Raising a lower bound for paired electrons, a few operators at a time: 6 electrons in 5 orbitals of acrylamide with its C2–C3 bond stretched to 2.30 Å

Acrylamide (C₃H₅NO, SMILES C=CC(N)=O, with its heavy atoms numbered from the left), with its C2–C3 bond stretched from 1.49 to 2.30 Å. It lies in the xy plane. Bond lengths in Å: C1–C2 1.32. We keep 6 electrons in 5 localized RHF/6-31G orbitals, and freeze the other 32. Filled in the mean field: 1 = σ(C2–C3), 2 = p(O), 3 = πz(C1–C2). Empty: 4 = σ*(C2–C3), 5 = πz*(C1–C2).

We keep only the states in which every orbital is empty or holds a pair (seniority zero), so that each orbital is a pseudospin. Let b_p remove the pair from orbital p, and n_p = b_p†b_p. Operators on different orbitals commute, b_p b_p = 0 and b_p b_p† = 1 − n_p. Then H = Σ ε_p n_p + Σ_(p<q) [V_pq n_p n_q + K_pq (b_p†b_q + b_q†b_p)], where ε is the energy of a pair, V the repulsion of two pairs and K the exchange integral. It is defined by these rounded values, in millihartree, and any others are zero.
ε1 = −3772, ε2 = −3414, ε3 = −3084, ε4 = −3176, ε5 = −2494
V12 = 1074, V13 = 1192, V14 = 1626, V15 = 1233, V23 = 661, V24 = 1147, V25 = 661, V34 = 1290, V35 = 1575, V45 = 1352
K12 = 12, K13 = 10, K14 = 153, K15 = 12, K23 = 1, K24 = 46, K25 = 1, K34 = 10, K35 = 141, K45 = 14

E₀ is the lowest energy of this H for 3 pairs. Leaving out states can only raise the energy, so a lower bound for this H is not one for the whole active space. ⟨H⟩ is linear in the moments, the expectation values of normal-ordered products. As H is real, we can take the state to be real, so that a product and its adjoint have the same moment. Minimizing ⟨H⟩ over all values of the moments that meet a chosen set of necessary conditions is a semidefinite program, and gives a lower bound (the moment or sum-of-squares hierarchy, or bootstrap).

The conditions that we impose are:
- Products of occupations have the moments of some probability distribution over determinants with 3 pairs. Any other moment has the box bounds ±0.5.
- The square O†O has ⟨O†O⟩ ≥ 0 for every real combination O of the operators in a chosen basis, so that their moment matrix ⟨A†B⟩ is positive semidefinite. The basis can hold products of b, b† and n on up to two orbitals. The matrix has a block for each change in the number of pairs: b (with nb), b† (with nb†), b†b (with 1, n and nn), bb and b†b†. A moment enters the program when it first appears in H or in a condition, so a larger basis can bring new unknowns. So we test a candidate on the known part of its matrix, leaving out the operators whose products with it are new moments.

This H is small enough to diagonalize, so we do that first. To make a trial state, we take the main kets of the exact lowest state, and optimize and round their amplitudes. This trial state, which we don't normalize, gives an upper bound. Its kets list the orbitals that hold a pair.
ψ = 50|1 2 3⟩ − 11|1 2 5⟩ − 10|2 3 4⟩ + 2|2 4 5⟩ − |1 3 4⟩
Its energy is U ≈ −7403.413, and its correlation energy, counted from its first ket, is 60. The orbitals hold 1.92, 2.00, 1.91, 0.08 and 0.09 electrons. By the gap we mean U minus the lower bound, and by a gain or loss a rise or fall of the lower bound. We also use E₀ to judge our progress and decide when to stop.

We start with an empty basis. The bound is then −7743.

At each step we look for single operators or small groups that would rule out the current minimizer, and shortlist them, mainly by cheap estimates that use ψ. We try each candidate by solving again, and keep the one that raises the bound most per operator. Those that we show or work through are picked afterwards: the winner, and a sample that favours large gains and violations. Choices are made before rounding, and ties or very near ties are broken arbitrarily. Gains, losses and computed bounds follow from the rounded gaps, so a very small gain or loss shows as zero. Moments, matrix entries, weights and other diagnostics are each rounded from unrounded values, so they can disagree in the last digits, or show as zero when small. Numbers are computed in floating point unless they are called proved. Proved bounds are rounded outwards, and the windows between them come from the printed numbers, as do percentages. By the minimizer we mean the optimal moments, taken near their analytic centre if they aren't unique.

The dual solution is a certificate: it writes ⟨H⟩ as the bound plus nonnegative terms, such as weighted squares. A term's slack is its value in ψ, so the slacks add up to the gap and show where the bound, or ψ, falls short. In a tight certificate, an operator's square can therefore have a large weight only if the operator nearly annihilates ψ. A certificate's split into squares isn't unique, so squares that we quote in different places can come from different splits.

Step 1. The gap is 340. We try 22 candidates, and show 8.
Terms with most slack, taking at most one from each block: 306(0.5 + ⟨b1†b4⟩) has 94; 282(0.5 + ⟨b3†b5⟩) has 82.
(a) The minimizer has ⟨b2†b3⟩ = −0.5 (0.00 in ψ; coefficient 2 in ⟨H⟩, counting every term with this moment), ⟨b2†b5⟩ = −0.5 (0.00 in ψ; coefficient 2 in ⟨H⟩), ⟨b3†b5⟩ = −0.5 (−0.21 in ψ; coefficient 282 in ⟨H⟩), ⟨n2⟩ = 1, ⟨n3⟩ = 1 and ⟨n5⟩ = 0. For O = b2† + b3† + 0.6 b5†,
⟨O†O⟩ = [1 − ⟨n2⟩] + [1 − ⟨n3⟩] + 0.36[1 − ⟨n5⟩] + 2⟨b2†b3⟩ + 1.2⟨b2†b5⟩ + 1.2⟨b3†b5⟩ = 0.00 + 0.00 + 0.36 − 1.00 − 0.60 − 0.60 = −1.84, against 0.14 in ψ.
Adding b2†, b3† and b5† would constrain ⟨b3†b5⟩, ⟨b2†b3⟩ and ⟨b2†b5⟩, whose box-bound terms have slack 82 + 1 + 1 = 84. They gain 113.
(b) The minimizer has ⟨b1†b2⟩ = −0.5 (0.00 in ψ; coefficient 24 in ⟨H⟩), ⟨b1†b3⟩ = −0.5 (0.00 in ψ; coefficient 20 in ⟨H⟩) and ⟨n1⟩ = 1. For O = b1† + b2† + b3†,
⟨O†O⟩ = [1 − ⟨n1⟩] + [1 − ⟨n2⟩] + [1 − ⟨n3⟩] + 2⟨b1†b2⟩ + 2⟨b1†b3⟩ + 2⟨b2†b3⟩ = 0.00 + 0.00 + 0.00 − 1.00 − 1.00 − 1.00 = −3.00, against 0.09 in ψ.
Adding b1†, b2† and b3† would constrain ⟨b1†b2⟩, ⟨b1†b3⟩ and ⟨b2†b3⟩, whose box-bound terms have slack 12 + 10 + 1 = 23. They gain 23.
Gains from other candidates: n1 and b1†b4 → 124; n3 and b3†b5 → 111; b4†b1 and n4 → 124; b1 and b4 → 124; b1† and b4† → 124; b4† and n4b1† → 124.
We keep n1 and b1†b4. To see why b1†b4 and n1 go together, note that b1†b4|2 3 4⟩ = n1|1 2 3⟩. These kets have amplitudes −10 and 50 in ψ, so they cancel in b1†b4 + 0.2 n1. Its square averages to 0.00003 in ψ, against 0.038 for b1†b4 alone. The new certificate has n1 in the square of b1†b4 + 0.19 n1, with weight 796, and its cross terms with n1 supply all of the coefficient 306 of ⟨b1†b4⟩ in ⟨H⟩.

Step 2. The gap is 216.0. We try 22 candidates, and show 12.
Terms with most slack: 282(0.5 + ⟨b3†b5⟩) has 82; 92(0.5 + ⟨b2†b4⟩) has 44; 631⟨n1n2n5⟩ has 28.
(a) The minimizer has ⟨b3†b5⟩ = −0.5 (−0.21 in ψ; coefficient 282 in ⟨H⟩), ⟨n3⟩ = 1, ⟨n5⟩ = 0 and ⟨n3n5⟩ = 0. For O = b3†b5 + 0.4 n3,
⟨O†O⟩ = [⟨n5⟩ − ⟨n3n5⟩] + 0.16⟨n3⟩ + 0.8⟨b3†b5⟩ = 0.00 + 0.16 − 0.40 = −0.24, against 0.031 in ψ.
Adding n3 and b3†b5 would bring in the new moments ⟨n1b3†b5⟩, ⟨n3b1†b4⟩ and ⟨b1†b5†b3b4⟩, and constrain ⟨b3†b5⟩, whose box-bound term has slack 82. They gain 110.9, though neither helps alone.
(b) For O = n5b3† + 0.4 b5†,
⟨O†O⟩ = [⟨n5⟩ − ⟨n3n5⟩] + 0.16[1 − ⟨n5⟩] + 0.8⟨b3†b5⟩ = 0.00 + 0.16 − 0.40 = −0.24, against 0.031 in ψ.
Adding b5† and n5b3† would constrain ⟨b3†b5⟩, whose box-bound term has slack 82. They gain 110.9.
(c) For O = b3† + 0.4 b5†,
⟨O†O⟩ = [1 − ⟨n3⟩] + 0.16[1 − ⟨n5⟩] + 0.8⟨b3†b5⟩ = 0.00 + 0.16 − 0.40 = −0.24, against 0.031 in ψ.
Adding b3† and b5† would constrain ⟨b3†b5⟩, whose box-bound term has slack 82. They gain 110.9.
Gains from other candidates: the constant, b1†b3 and b3†b5 → 119.4; b5†b3 and n5 → 110.9; b3 and b5 → 110.9; b1†, b2† and b3† → 23.0; b2†, b3† and b5† → 112.9; b2† and n2b3† → 1.0; b3† and n3b5† → 110.9; n2b3† and n3b2† → 1.0; n3b5† and n5b3† → 110.9.
We keep n3 and b3†b5. Note that b3†b5|1 2 5⟩ = n3|1 2 3⟩. These kets have amplitudes −11 and 50 in ψ, so they cancel in b3†b5 + 0.22 n3. Its square averages to 0.00003 in ψ, against 0.046 for b3†b5 alone. The new certificate has n3 in the square of b3†b5 + 0.21 n3, with weight 661, and its cross terms with n3 supply all of the coefficient 282 of ⟨b3†b5⟩ in ⟨H⟩.

Step 3. The gap is 105.1. We try 22 candidates, and show 8.
(a) The minimizer has ⟨b1†b3⟩ = −0.5 (0.00 in ψ; coefficient 20 in ⟨H⟩), ⟨n1⟩ = 0.96, ⟨n3⟩ = 0.96 and ⟨n1n3⟩ = 0.92. For O = b1†b3 + 0.8 n1 − 0.5 n3,
⟨O†O⟩ = [⟨n3⟩ − ⟨n1n3⟩] + 0.64⟨n1⟩ + 0.25⟨n3⟩ + 1.6⟨b1†b3⟩ − 0.8⟨n1n3⟩ = 0.04 + 0.61 + 0.24 − 0.80 − 0.74 = −0.65, against 0.16 in ψ.
Adding b1†b3 would bring in the new moment ⟨n1b3†b4⟩, and constrain ⟨b1†b3⟩ and ⟨b3†b4⟩, whose box-bound terms have slack 10 + 10 = 20. It gains 9.2.
(b) The minimizer has ⟨b2†b4⟩ = −0.5 (−0.02 in ψ; coefficient 92 in ⟨H⟩), ⟨n2⟩ = 1 and ⟨n4⟩ = 0.04. For O = b2† + 0.4 b4†,
⟨O†O⟩ = [1 − ⟨n2⟩] + 0.16[1 − ⟨n4⟩] + 0.8⟨b2†b4⟩ = 0.00 + 0.15 − 0.40 = −0.25, against 0.14 in ψ.
Adding b2† and b4† would constrain ⟨b2†b4⟩, whose box-bound term has slack 44. They gain 44.6.
(c) The minimizer has ⟨n2n4⟩ = 0.04. For O = b2†b4 + 0.4 n2,
⟨O†O⟩ = [⟨n4⟩ − ⟨n2n4⟩] + 0.16⟨n2⟩ + 0.8⟨b2†b4⟩ = 0.00 + 0.16 − 0.40 = −0.24, against 0.15 in ψ.
Adding n2 and b2†b4 would bring in 6 new moments, and constrain ⟨b2†b4⟩, whose box-bound term has slack 44. They gain 44.6, though neither helps alone.
Gains from other candidates: the constant and b2†b4 → 44.6; b3†b1 → 9.2; b3†b2 → 0.7; b2 and b4 → 26.2; b1†, b2† and b4† → 56.8.
We keep b2† and b4†. Note that b2†|1 3 4⟩ = b4†|1 2 3⟩. These kets have amplitudes −1 and 50 in ψ, so they cancel in b2† + 0.02 b4†. Its square averages to 0.000018 in ψ, against 0.00037 for b2† alone. The new certificate has b4† in the square of b2† + 0.03 b4†, with weight 1420, and its cross terms with b4† supply all of the coefficient 92 of ⟨b2†b4⟩ in ⟨H⟩.

Step 4. The gap is 60.5. We try 22 candidates, and show 10.
(a) The minimizer has ⟨b1†b2⟩ = −0.5 (0.00 in ψ; coefficient 24 in ⟨H⟩) and ⟨b1†b3⟩ = −0.5 (0.00 in ψ; coefficient 20 in ⟨H⟩). For A = b1†, B = b2†, C = b3† and D = b5†,
⟨A†A⟩ = 1 − ⟨n1⟩ = 0.04
⟨A†B⟩ = ⟨b1†b2⟩ = −0.5, ⟨B†B⟩ = 1 − ⟨n2⟩ = 0.00
⟨A†C⟩ = ⟨b1†b3⟩ = −0.5, ⟨B†C⟩ = ⟨b2†b3⟩ = −0.5, ⟨C†C⟩ = 1 − ⟨n3⟩ = 0.04
⟨A†D⟩ = ⟨b1†b5⟩ = −0.5, ⟨B†D⟩ = ⟨b2†b5⟩ = −0.5, ⟨C†D⟩ = ⟨b3†b5⟩ = −0.20, ⟨D†D⟩ = 1 − ⟨n5⟩ = 0.96
So O = A + B + 0.9C + 0.5D has ⟨O†O⟩ = −3.7, against 0.13 in ψ.
Adding b1†, b3† and b5† would constrain ⟨b4†b5⟩, ⟨b1†b2⟩, ⟨b1†b5⟩, ⟨b1†b3⟩ and 3 more, whose box-bound terms have slack 14 + 12 + 12 + 10 + 12 = 60. They gain 50.0, and separately they gain 12.2, 6.8 and 1.0.
(b) The minimizer has ⟨b2†b3⟩ = −0.5 (0.00 in ψ; coefficient 2 in ⟨H⟩), ⟨n2⟩ = 1.00 and ⟨n3⟩ = 0.96. For O = b2† + b3†,
⟨O†O⟩ = [1 − ⟨n2⟩] + [1 − ⟨n3⟩] + 2⟨b2†b3⟩ = 0.00 + 0.04 − 1.00 = −0.96, against 0.05 in ψ.
Adding b3† would constrain ⟨b3†b4⟩ and ⟨b2†b3⟩, whose box-bound terms have slack 10 + 1 = 11. It gains 6.8.
Gains from other candidates: b1†b3 → 9.1; b3†b2 → 0.7; b3†b4 → 8.1; b1, b4 and b5 → 22.1; b3, b4 and b5 → 21.3; b1† → 12.2; b1† and b3† → 29.8; n2b1† → 11.9.
We keep b1†, b3† and b5†. Note that b3†|1 2 5⟩ = b5†|1 2 3⟩. These kets have amplitudes −11 and 50 in ψ, so they cancel in b3† + 0.22 b5†. Its square averages to 0.00003 in ψ, against 0.046 for b3† alone. The new certificate has b5† in the square of b3† + 0.21 b5† + 0.09 b1† + 0.03 b4† + …, with weight 659, and its cross terms with b5† supply all of the coefficient 282 of ⟨b3†b5⟩ in ⟨H⟩.

Step 5. The gap is 10.49. We try 22 candidates, and show 7.
(a) The minimizer has ⟨b4†b5⟩ = −0.5 (0.00 in ψ; coefficient 28 in ⟨H⟩), ⟨n4⟩ = 0.03, ⟨n5⟩ = 0.04 and ⟨n4n5⟩ = 0. For O = n4b5† + n5b4†,
⟨O†O⟩ = [⟨n4⟩ − ⟨n4n5⟩] + [⟨n5⟩ − ⟨n4n5⟩] + 2⟨b4†b5⟩ = 0.03 + 0.04 − 1.00 = −0.93, against 0.081 in ψ.
Adding n4b5† and n5b4† would bring in 6 new moments, and constrain ⟨b4†b5⟩, whose box-bound term has slack 10.0. They gain 9.16, and separately they gain 6.17 and 5.82.
(b) For O = b5†b4 + n5,
⟨O†O⟩ = [⟨n4⟩ − ⟨n4n5⟩] + ⟨n5⟩ + 2⟨b4†b5⟩ = 0.03 + 0.04 − 1.00 = −0.93, against 0.083 in ψ.
Adding b5†b4 and n5 would bring in 4 new moments, and constrain ⟨b4†b5⟩, whose box-bound term has slack 10.0. They gain 9.16, though neither helps alone.
(c) For O = n4b5† + 0.4 b4†,
⟨O†O⟩ = [⟨n4⟩ − ⟨n4n5⟩] + 0.16[1 − ⟨n4⟩] + 0.8⟨b4†b5⟩ = 0.03 + 0.16 − 0.40 = −0.21, against 0.19 in ψ.
Adding n4b5† would bring in the new moments ⟨n4b1†b5⟩, ⟨n4b2†b5⟩ and ⟨n4b3†b5⟩, and constrain ⟨b4†b5⟩, whose box-bound term has slack 10.0. It gains 6.17.
Gains from other candidates: the constant and b4†b5 → 9.09; the constant, b4†b5 and b5†b4 → 9.29; b4 and b5 → 9.16; n5b4† → 5.82.
We keep n4b5†. The new certificate has n4b5† in the square of n4b5† + 0.2 b4†, with weight 49, and its cross terms with n4b5† supply 20 of the coefficient 28 of ⟨b4†b5⟩ in ⟨H⟩.

Step 6. The gap is 4.32. We try 22 candidates, and show 10.
Terms with most slack: the square of n4b5† + 0.93 b2† + 0.53 b3† + 0.29 b4† + … with weight 46 has 3.9.
(a) The minimizer has ⟨n4b1†b5⟩ = 0.039 (0.00 in ψ; coefficient 0 in ⟨H⟩), ⟨n1⟩ = 0.961, ⟨n4⟩ = 0.039, ⟨n5⟩ = 0.043, ⟨n1n4⟩ = 0.001, ⟨n1n5⟩ = 0.043, ⟨n4n5⟩ = 0 and ⟨n1n4n5⟩ = 0. For O = n4b5† − 0.8 b1† − 0.6 b5† + 0.6 n1b5†,
⟨O†O⟩ = [⟨n4⟩ − ⟨n4n5⟩] + 0.64[1 − ⟨n1⟩] + 0.36[1 − ⟨n5⟩] + 0.36[⟨n1⟩ − ⟨n1n5⟩] − 1.6⟨n4b1†b5⟩ − 1.2[⟨n4⟩ − ⟨n4n5⟩] + 1.2[⟨n1n4⟩ − ⟨n1n4n5⟩] − 0.72[⟨n1⟩ − ⟨n1n5⟩] = 0.739 (diagonal) − 0.769 (cross terms) = −0.030, against 0.031 in ψ.
Adding n1b5† would bring in the new moments ⟨n1b2†b5⟩ and ⟨n1b4†b5⟩. It gains 2.97.
(b) The minimizer has ⟨b4†b5⟩ = −0.19 (0.00 in ψ; coefficient 28 in ⟨H⟩). For O = n4b5† + n5b4†,
⟨O†O⟩ = [⟨n4⟩ − ⟨n4n5⟩] + [⟨n5⟩ − ⟨n4n5⟩] + 2⟨b4†b5⟩ = 0.04 + 0.04 − 0.38 = −0.30, against 0.081 in ψ.
Adding n5b4† would bring in the new moments ⟨n5b1†b4⟩, ⟨n5b2†b4⟩ and ⟨n5b3†b4⟩. It gains 2.99.
(c) For O = b1†b5 − n1n4,
⟨O†O⟩ = [⟨n5⟩ − ⟨n1n5⟩] + ⟨n1n4⟩ − 2⟨n4b1†b5⟩ = 0.000 + 0.001 − 0.078 = −0.077, against 0.0018 in ψ.
Adding b1†b5 and n1n4 would bring in 4 new moments. They gain 3.52, and separately they gain 0.05 and 0.00.
Gains from other candidates: n4 and b4†b5 → 2.99; b5†b4 → 1.86; b5†b4 and n5 → 2.99; b4 and b5 → 2.99; b5, n1b3 and n4b1 → 3.43; n4b1 and n4b5 → 3.51; b1b4 and b4b5 → 3.51.
We keep n5b4†. The new certificate has n5b4† in the square of n4b5† + 0.91 n5b4†, with weight 11, and its cross terms with n5b4† supply 20 of the coefficient 28 of ⟨b4†b5⟩ in ⟨H⟩.

Step 7. The gap is 1.334. We try 23 candidates, and show 7.
Slack in each block or other part of the certificate, leaving out any that rounds to zero: determinants 0.06, b† 1.27.
Terms with most slack: the square of b2† + 0.43 b3† + 0.33 n4b5† + 0.3 n5b4† + … with weight 88 has 0.87.
(a) The minimizer has ⟨b4†b5⟩ = −0.041 (0.00 in ψ; coefficient 28 in ⟨H⟩), ⟨n3⟩ = 0.96, ⟨n4⟩ = 0.037, ⟨n5⟩ = 0.044, ⟨n3n5⟩ = 0, ⟨n4n5⟩ = 0, ⟨b3†b4⟩ = 0.00, ⟨b3†b5⟩ = −0.206 and ⟨n5b3†b4⟩ = 0.01. For O = n5 + 0.7 b5†b4 + 0.2 b5†b3,
⟨O†O⟩ = ⟨n5⟩ + 0.49[⟨n4⟩ − ⟨n4n5⟩] + 0.04[⟨n3⟩ − ⟨n3n5⟩] + 1.4⟨b4†b5⟩ + 0.4⟨b3†b5⟩ + 0.28[⟨b3†b4⟩ − ⟨n5b3†b4⟩] = 0.044 + 0.018 + 0.038 − 0.057 − 0.082 − 0.003 = −0.042, against 0.019 in ψ.
Adding b5†b3, b5†b4 and n5 would bring in the new moments ⟨n1b4†b5⟩, ⟨b1†b3†b4b5⟩ and ⟨n3b4†b5⟩. They gain 0.802, though none of them helps alone.
(b) The minimizer has ⟨n5b3†b4⟩ = 0.008 (0.000 in ψ; coefficient 0 in ⟨H⟩) and ⟨n4n5⟩ = 0 (0.0015 in ψ). For A = b4†, B = n3b4†, C = n5b4† and D = b3†,
⟨A†A⟩ = 1 − ⟨n4⟩ = 0.9630
⟨A†B⟩ = ⟨n3⟩ − ⟨n3n4⟩ = 0.91856, ⟨B†B⟩ = ⟨n3⟩ − ⟨n3n4⟩ = 0.9186
⟨A†C⟩ = ⟨n5⟩ − ⟨n4n5⟩ = 0.04446, ⟨B†C⟩ = ⟨n3n5⟩ − ⟨n3n4n5⟩ = 0, ⟨C†C⟩ = ⟨n5⟩ − ⟨n4n5⟩ = 0.0445
⟨A†D⟩ = ⟨b3†b4⟩ = −0.0031, ⟨B†D⟩ = ⟨b3†b4⟩ = −0.0031, ⟨C†D⟩ = ⟨n5b3†b4⟩ = 0.0082, ⟨D†D⟩ = 1 − ⟨n3⟩ = 0.044
So O = A − B − C + 0.2D has ⟨O†O⟩ = −0.0015, against 0.0018 in ψ.
Adding n3b4† would bring in the new moments ⟨n3b2†b4⟩ and ⟨n3b4†b5⟩. It gains 0.598.
Gains from other candidates: b1†b5 and n1n4 → 0.532; b3, b4 and b5 → 0.802; n4b1 and n4b5 → 0.528; n1b5† → 0.514; n5b1† → 0.061.
We keep n3b4†. Note that n3b4†|1 2 3⟩ = b4†|1 2 3⟩. So this ket of ψ is annihilated by n3b4† − b4†. Its square averages to 0.044 in ψ, against 0.92 for n3b4† alone. The new certificate has n3b4† in the square of b4† − n5b4† − n3b4† + 0.1 b3† + …, with weight 478.

If a square averages to −v at the minimizer, forcing it up to zero should raise the bound by about kv²/2, where k is its stiffness. A new operator often gains more than that, since it allows other squares too. One extra solve gives the stiffness of every square: 1/k = gᵀ(∇²Φ)⁻¹g, where g is the gradient of that average with respect to the independent moments, and Φ = −μ Σ log det is the interior-point solver's barrier, summed over the blocks and scalar inequalities, at the central path's point with μ = gap/200. These estimates can be a poor guide, so we leave them out at steps where box bounds account for much of the gap, and out of a step's table, or its set of worked examples, if that has an estimate far above the gap.

Step 8. The gap is 0.736. We try 22 candidates, and show 9.
Slack by part: determinants 0.04, b† 0.70.
Terms with most slack: the square of b2† + 0.9 b3† − 0.37 b1† + 0.19 b5† + … with weight 473 has 0.52.
(a) The minimizer has ⟨b4†b5⟩ = −0.017 (0.000 in ψ; coefficient 28 in ⟨H⟩), ⟨n3⟩ = 0.96, ⟨n4⟩ = 0.036, ⟨n5⟩ = 0.044, ⟨n3n4⟩ = 0.036, ⟨n3n5⟩ = 0, ⟨b3†b4⟩ = −0.011, ⟨b3†b5⟩ = −0.204 and ⟨n3b4†b5⟩ = −0.001. For O = b3†b4 + b3†b5 + 0.2 n3,
⟨O†O⟩ = [⟨n4⟩ − ⟨n3n4⟩] + [⟨n5⟩ − ⟨n3n5⟩] + 0.04⟨n3⟩ + 2[⟨b4†b5⟩ − ⟨n3b4†b5⟩] + 0.4⟨b3†b4⟩ + 0.4⟨b3†b5⟩ = 0.000 + 0.044 + 0.038 − 0.032 − 0.004 − 0.082 = −0.036, against 0.0018 in ψ.
Adding b3†b4 would bring in the new moments ⟨n1b3†b4⟩ and ⟨n4b1†b3⟩, and give the enlarged matrix the lowest eigenvalue −0.019, whose eigenvector's square has stiffness 1500, which suggests a gain of 0.27. It gains 0.245.
(b) The minimizer has ⟨n4n5⟩ = 0 (0.0015 in ψ), ⟨n1n5⟩ = 0.044 and ⟨n5b1†b4⟩ = −0.0081. For O = b4b5 + 0.2 b1b5,
⟨O†O⟩ = ⟨n4n5⟩ + 0.04⟨n1n5⟩ + 0.4⟨n5b1†b4⟩ = 0.00000 + 0.00176 − 0.00324 = −0.00148, against 0.00001 in ψ.
Adding b1b5 and b4b5 would give eigenvalue −0.0015 and stiffness 100000, so we expect 0.11. They gain 0.036.
(c) The minimizer has ⟨n5⟩ = 0.0438 (0.0459 in ψ) and ⟨n1n5⟩ = 0.0438. For O = n5b1† + 0.2 n5b4†,
⟨O†O⟩ = [⟨n5⟩ − ⟨n1n5⟩] + 0.04[⟨n5⟩ − ⟨n4n5⟩] + 0.4⟨n5b1†b4⟩ = 0.00000 + 0.00175 − 0.00324 = −0.00149, against 0.00001 in ψ.
Adding n5b1† would bring in the new moments ⟨n5b1†b2⟩, ⟨n5b1†b3⟩ and ⟨n3n5b1†b4⟩, and give eigenvalue −0.0026 and stiffness 41000, so we expect 0.14. It gains 0.039.
Gains from other candidates: b1†b5 and b4†b5 → 0.053; n5b1 and n5b4 → 0.036; n4b3† → 0.035; n3b5† → 0.170; b1†b3† and b3†b4† → 0.036; b3†b4†, b3†b5† and b4†b5† → 0.254.
We keep b3†b4.

With 13 operators added, the bound is −7403.904 and the gap is 0.491. We stop here, because little is left to gain in this way.

Gains from completing one block: b†b → 0.127; b → 0.127; b† → 0.060; bb → 0.024; b†b† → 0.063.
Putting every allowed operator into the basis would leave a gap of 0.364.

To see which of the first 7 choices still matter, we take each out of the final basis in turn:
operators | gain when added | loss if removed now
n1, b1†b4 | 124 | 0.000
n3, b3†b5 | 110.9 | 0.245
b2†, b4† | 44.6 | 60.4
b1†, b3†, b5† | 50.0 | 37.3
n4b5† | 6.17 | 0.195
n5b4† | 2.99 | 3.75
n3b4† | 0.598 | 0.843

For a proof in whole numbers, we take the conditions that we chose, and leave out operators or split blocks wherever that loses little. We then search for whole numbers near their sum-of-squares certificate for 10⟨H⟩, by lattice reduction and simulated annealing. Each Gram matrix Z below is given by its lower triangle. It is positive semidefinite, since in Gaussian elimination every pivot is positive, and so Σ Z_AB ⟨A†B⟩ ≥ 0.

b3†b5: 1270
b3†b4: 121 94
n3: 269 26 57
Pivots: 1270, 82, 0.02

b2†: 14428
b1†: 120 7961
b3†: 10 100 5342
b4†: 460 1530 0 3472
n3b4†: 0 0 74 −3154 3144
n5b4†: 0 0 0 −3143 3132 3122
b5†: 10 120 1141 19 16 0 245
n4b5†: 0 0 0 −105 105 105 0 11
Pivots: 14428, 7960, 5341, 3165, 0.13, 0.31, 0.02, 0.94

Subtract the averages of all these from 10⟨H⟩. For example, these coefficients of 10⟨H⟩ split as follows:
⟨b1†b2⟩: 240 = 240 (b†)
⟨b1†b3⟩: 200 = 200 (b†)
⟨b1†b4⟩: 3060 = 3060 (b†)
⟨b1†b5⟩: 240 = 240 (b†)
⟨b2†b3⟩: 20 = 20 (b†)
⟨b2†b4⟩: 920 = 920 (b†)
⟨b2†b5⟩: 20 = 20 (b†)
⟨b3†b4⟩: 200 = 52 (b†b) + 148 (b†)
⟨b3†b5⟩: 2820 = 538 (b†b) + 2282 (b†)
The part of the remainder that has only occupations is −31448 − 29759⟨n1⟩ − 19712⟨n2⟩ − 22391⟨n3⟩ − 28393⟨n4⟩ − 22801⟨n5⟩ + 10740⟨n1n2⟩ + 11920⟨n1n3⟩ + 16260⟨n1n4⟩ + 12330⟨n1n5⟩ + 6610⟨n2n3⟩ + 11470⟨n2n4⟩ + 6610⟨n2n5⟩ + 9830⟨n3n4⟩ + 10756⟨n3n5⟩ + 10367⟨n4n5⟩ + 6264⟨n3n4n5⟩.
Its lowest values on determinants are −74040 on n1n2n3, −74040 on n1n2n5, −74034 on n2n3n4, −73981 on n1n3n4, −73907 on n2n4n5 and −73444 on n1n4n5.
Every other moment cancels.
So E₀ ≥ −74040/10. The computed bound was −7403.904, so this shorter proof gives up 0.096.

With the trial state, we have proved −7404.000 ≤ E₀ ≤ −7403.413, a window of 0.587, or 1.0% of ψ's correlation energy. Our earlier diagonalization gave E₀ ≈ −7403.777, so the lower bound is off by 0.223 and the upper by 0.364.